Sharing the kinetic energy among the terms of the potential −1/r + ln r in four dimensions

In the continuum in four dimensions, H = −∇² + V(r) (ħ = 1, mass ½), with V(r) = −1/r + ln r. Bound the lowest level E for ℓ = 0, ℓ = 2 and ℓ = 4 by splitting H into two one-term problems. Errors, in brackets, are relative to the kinetic energy.

Bounds are rounded outwards (lower ones down, upper ones up), and the scaled levels ε are rounded down. Errors come from the printed numbers.

Give each term a share x of T = −∇². The lowest level of a sum is at least the sum of the lowest levels, which by scaling are ε/x for −1/r and [ε − ½ ln(1/x)] for ln r. Each ε is the level for coefficients of unit size. It depends on λ, where the centrifugal term is (λ² − ¼)/r². For −1/r, ε = −1/(1 + 2λ)². Validated node counts bound ε from below in the other cases. The best shares make ⟨T⟩ equal in the pieces' own ground states. Next, λ²/r² can have its own shares y, so that a piece's kinetic part is proportional to x(−d²/dr² − 1/(4r²)) + yλ²/r², and its own λ is λ√(y/x). The best y make the pieces agree on ⟨1/r²⟩ too. Moments are uncertified, as is a piece's slack, which is its energy in the true state minus its lowest level. Errors are measured from the middle of the true level's interval.

For ℓ = 0, λ = 1, and the true level has 0.8620265 < E < 0.8620266, ⟨T⟩ ≈ 0.795 and ⟨1/r²⟩ ≈ 0.485. With ε = −1/9 and 1.38618, equal shares give −0.2222 + 1.0396, or E ≥ 0.817 (5.7%), and ⟨T⟩ ≈ 0.444 and 1.00. Shares 0.373 and 0.627 give −0.29789 + 1.15278, or E ≥ 0.8548 (0.91%), with ⟨T⟩ ≈ 0.799 and 0.797, and ⟨1/r²⟩ ≈ 0.532 and 0.463. With both kinds of share:
term | x | y | own λ | ε | level | ⟨1/r²⟩ | share of slack
−1/r | 0.27 | 0.436 | 1.2708 | −0.0797304 | −0.29530 | 0.486 | 72%
ln r | 0.73 | 0.564 | 0.87898 | 1.31341 | 1.15605 | 0.486 | 28%
This sums to E ≥ 0.8607 (0.17%), so y removes 82% of the error. The radial function exp(−½r/b) has ⟨H⟩ ≈ 0.25/b² − 0.333333/b + 1.25612 + ln b. At b = 0.56 that is 0.7972 − 0.5952 + 0.6763, so E ≤ 0.879 (2.1%). The radial function exp(−½(r/b)^1.3) has ⟨H⟩ ≈ 0.68167156/b² − 0.5452743/b + 0.732859 + ln b. At b = 0.926 that is 0.7949745 − 0.5888491 + 0.6559780, so E ≤ 0.862104 (0.0097%).

For ℓ = 2, λ = 3, and the true level has 1.9468308 < E < 1.9468309, ⟨T⟩ ≈ 0.611 and ⟨1/r²⟩ ≈ 0.0554. With ε = −1/49 and 2.15784, equal shares give −0.0408 + 1.8113, or E ≥ 1.770 (29%), and ⟨T⟩ ≈ 0.0816 and 1.00. Shares 0.183 and 0.817 give −0.11152 + 2.05678, or E ≥ 1.9452 (0.27%), with ⟨T⟩ ≈ 0.609 and 0.612, and ⟨1/r²⟩ ≈ 0.0580 and 0.0549. With both kinds of share:
term | x | y | own λ | ε | level | ⟨1/r²⟩
−1/r | 0.11 | 0.198 | 4.0249 | −0.0122101 | −0.1110009 | 0.0554
ln r | 0.89 | 0.802 | 2.8478 | 2.11602 | 2.0577531 | 0.0554
This sums to E ≥ 1.946752 (0.013%), so y removes 95% of the error. The radial function r² exp(−½(r/b)^1.4) has ⟨H⟩ ≈ 1.2986423/b² − 0.3231924/b + 1.180661 + ln b. At b = 1.46 that is 0.609234 − 0.221365 + 1.559097, so E ≤ 1.94697 (0.023%).

For ℓ = 4, λ = 5, and the true level has 2.4565908 < E < 2.4565909, ⟨T⟩ ≈ 0.568 and ⟨1/r²⟩ ≈ 0.0200. With ε = −1/121 and 2.58871, equal shares give −0.0165 + 2.2421, or E ≥ 2.225 (41%), and ⟨T⟩ ≈ 0.0331 and 1.00. Shares 0.121 and 0.879 give −0.068301 + 2.524225, or E ≥ 2.45592 (0.12%), with ⟨T⟩ ≈ 0.564 and 0.569, and ⟨1/r²⟩ ≈ 0.0205 and 0.0199. With both kinds of share:
term | x | y | own λ | ε | level | ⟨1/r²⟩
−1/r | 0.067 | 0.127 | 6.8839 | −0.00458531 | −0.0684375 | 0.0201
ln r | 0.933 | 0.873 | 4.8366 | 2.55968 | 2.5250050 | 0.0200
This sums to E ≥ 2.456567 (0.0042%), so y removes 96% of the error. The radial function r⁴ exp(−½(r/b)^1.4) has ⟨H⟩ ≈ 1.6488675/b² − 0.2323332/b + 1.49212025 + ln b. At b = 1.7 that is 0.5705424 − 0.1366666 + 2.0227485, so E ≤ 2.456625 (0.0060%).